Is there a bond in the 3dσ state of LiH³⁺?

An electron in ℝ³ has H = −½Δ − 3/r_A − 1/r_B in atomic units, with A and B fixed R apart. In ξ = (r_A+r_B)/R and η = (r_B−r_A)/R, the level that becomes 3d in the united atom, 3dσ, has axial angular momentum m = 0, no node in ξ and 2 nodes in η. With its energy E(R), does W = E + 3/R have a well, or dip under its limit at infinite R?

Bounds are rounded outwards (lower ones down, upper ones up), with the well's depth rounded down and distances after "good to" up. The percentage comes from the printed numbers.

1sσ, 2pσ and 3dσ never cross, so at large R they end at −9/2 (n = 1 on A), −9/8 (n = 2 on A) and −1/2 (n = 1 on B) (in a tie B's state is lower, as it feels the larger neighbour), 3dσ with parabolic numbers n₁ = 0, n₂ = 0. There W ≈ −1/2 − 81/(4R⁴) (uncertified), which attracts at long range through the induced dipole.

With E = −2p²/R², 2r_Ar_B(H−E) is the sum of X = −∂(ξ²−1)∂ + p²(ξ²−1) − 4Rξ on ξ > 1 and Y = −∂(1−η²)∂ + p²(1−η²) − 2Rη on |η| < 1. X's lowest eigenvalue α and Y's third β grow with p and cancel at the level, so 3dσ lies above a trial energy exactly when α + β > 0 there. On Laguerre and Legendre series, X and Y are diagonal plus a sum of squares. Dropping the squares beyond a cut gives exact floors under α and β, and zeroing the coefficients beyond it gives ceilings.
An uncertified scan of the curve suggests three distances, and their energies the trial value W = −0.51, where p² = 1.5R + 0.255R²:
R = 4, p² ≈ 10.080: α ≥ −11.4 and β ≥ 11.9, so α + β ≥ 0.5.
R = 6, p² ≈ 18.180: α ≤ −17.498 and β ≤ 17.477, so α + β ≤ −0.021.
R = 8, p² ≈ 28.320: α ≥ −23.58 and β ≥ 23.62, so α + β ≥ 0.04.
So W is under −0.51 at 6 but above it at 4 and 8, and has a minimum between. Shorter cuts at N Laguerre and L Legendre terms show how many that takes:
N | L | W(4) ≥ | W(6) ≤ | W(8) ≥ | well? | time
2 | 4 | −0.5246 | −0.4624 | −2.3636 | undecided | 8 ms
2 | 6 | −0.4494 | −0.5095 | −0.5215 | undecided | 8 ms
2 | 8 | −0.4299 | −0.5116 | −0.5077 | yes | 8 ms
3 | 10 | −0.4289 | −0.5118 | −0.5065 | yes | 9 ms

Closer triples narrow it. W(6.2) is at least 0.00012 under W(6) and 0.00021 under W(6.4). W(6.16) is at least 2.2×10⁻⁶ under W(6.14) and 1.3×10⁻⁶ under W(6.18). W(6.162) is at least 2.4×10⁻⁸ under W(6.16) and 1.1×10⁻⁸ under W(6.164). So a minimum lies within 0.002 of 6.162, where W ≤ −0.5119.

Here are more enclosures along 3dσ. The kinetic energy T, and W's slope, which the virial theorem gives as −(W+T)/R from unrounded values, are uncertified.
R | E | W + 1/2 | T | slope
3.7 | [−1.194, −1.193] | [0.116, 0.118] | 1.06 | −0.18
4.9 | [−1.1084, −1.1083] | [0.0038, 0.0040] | 0.669 | −0.035
6.2 | [−0.9959, −0.9958] | [−0.0121, −0.0119] | 0.510 | 0.00033
7.7 | [−0.8971, −0.8970] | [−0.0075, −0.0073] | 0.481 | 0.0035
9.9 | [−0.8056, −0.8055] | [−0.0026, −0.0024] | 0.491 | 0.0012
15 | [−0.7005, −0.7004] | [−0.0005, −0.0004] | 0.499 | 0.00012
20 | [−0.6502, −0.6501] | [−0.0002, −0.0001] | 0.500 | 3×10⁻⁵

To cover the gaps between these points, note that the product RE falls as R grows, with slope −T. So a floor under E at R keeps W ≥ −0.522 inwards as far as (RE + 3)/(−0.522):
E(20) ≥ −0.651 gives RW ≥ −10.02, good to 19.2.
E(19.2) ≥ −0.657 gives RW ≥ −9.6144, good to 18.42.
E(18.42) ≥ −0.664 gives RW ≥ −9.23088, good to 17.69.
E(17.69) ≥ −0.67 gives RW ≥ −8.8523, good to 16.96.
E(16.96) ≥ −0.678 gives RW ≥ −8.49888, good to 16.29.
E(16.29) ≥ −0.685 gives RW ≥ −8.15865, good to 15.63.
E(15.63) ≥ −0.693 gives RW ≥ −7.83159, good to 15.01.
E(15.01) ≥ −0.701 gives RW ≥ −7.52201, good to 14.41.
E(14.41) ≥ −0.709 gives RW ≥ −7.21669, good to 13.83.
E(13.83) ≥ −0.718 gives RW ≥ −6.92994, good to 13.28.
In all, 52 steps reach 0, the shortest 0.10 long at R = 6.03. W ≥ −0.514 takes 114 steps (0.7 s). W ≥ −0.5123 takes 247 steps (1.4 s).

So the least W for R ≤ 20 is in [−0.5123, −0.5119], a gap of 3.4% of the depth 0.0119 that comes next. 3dσ is bound by at least 0.0119 hartree (0.32 eV) against −1/2. Multiplying both charges by t, at R/t, multiplies E by t² and the repulsion by t³, so it stays bound for t < 1 + 0.0119×6.162/3, which is at least 1.024.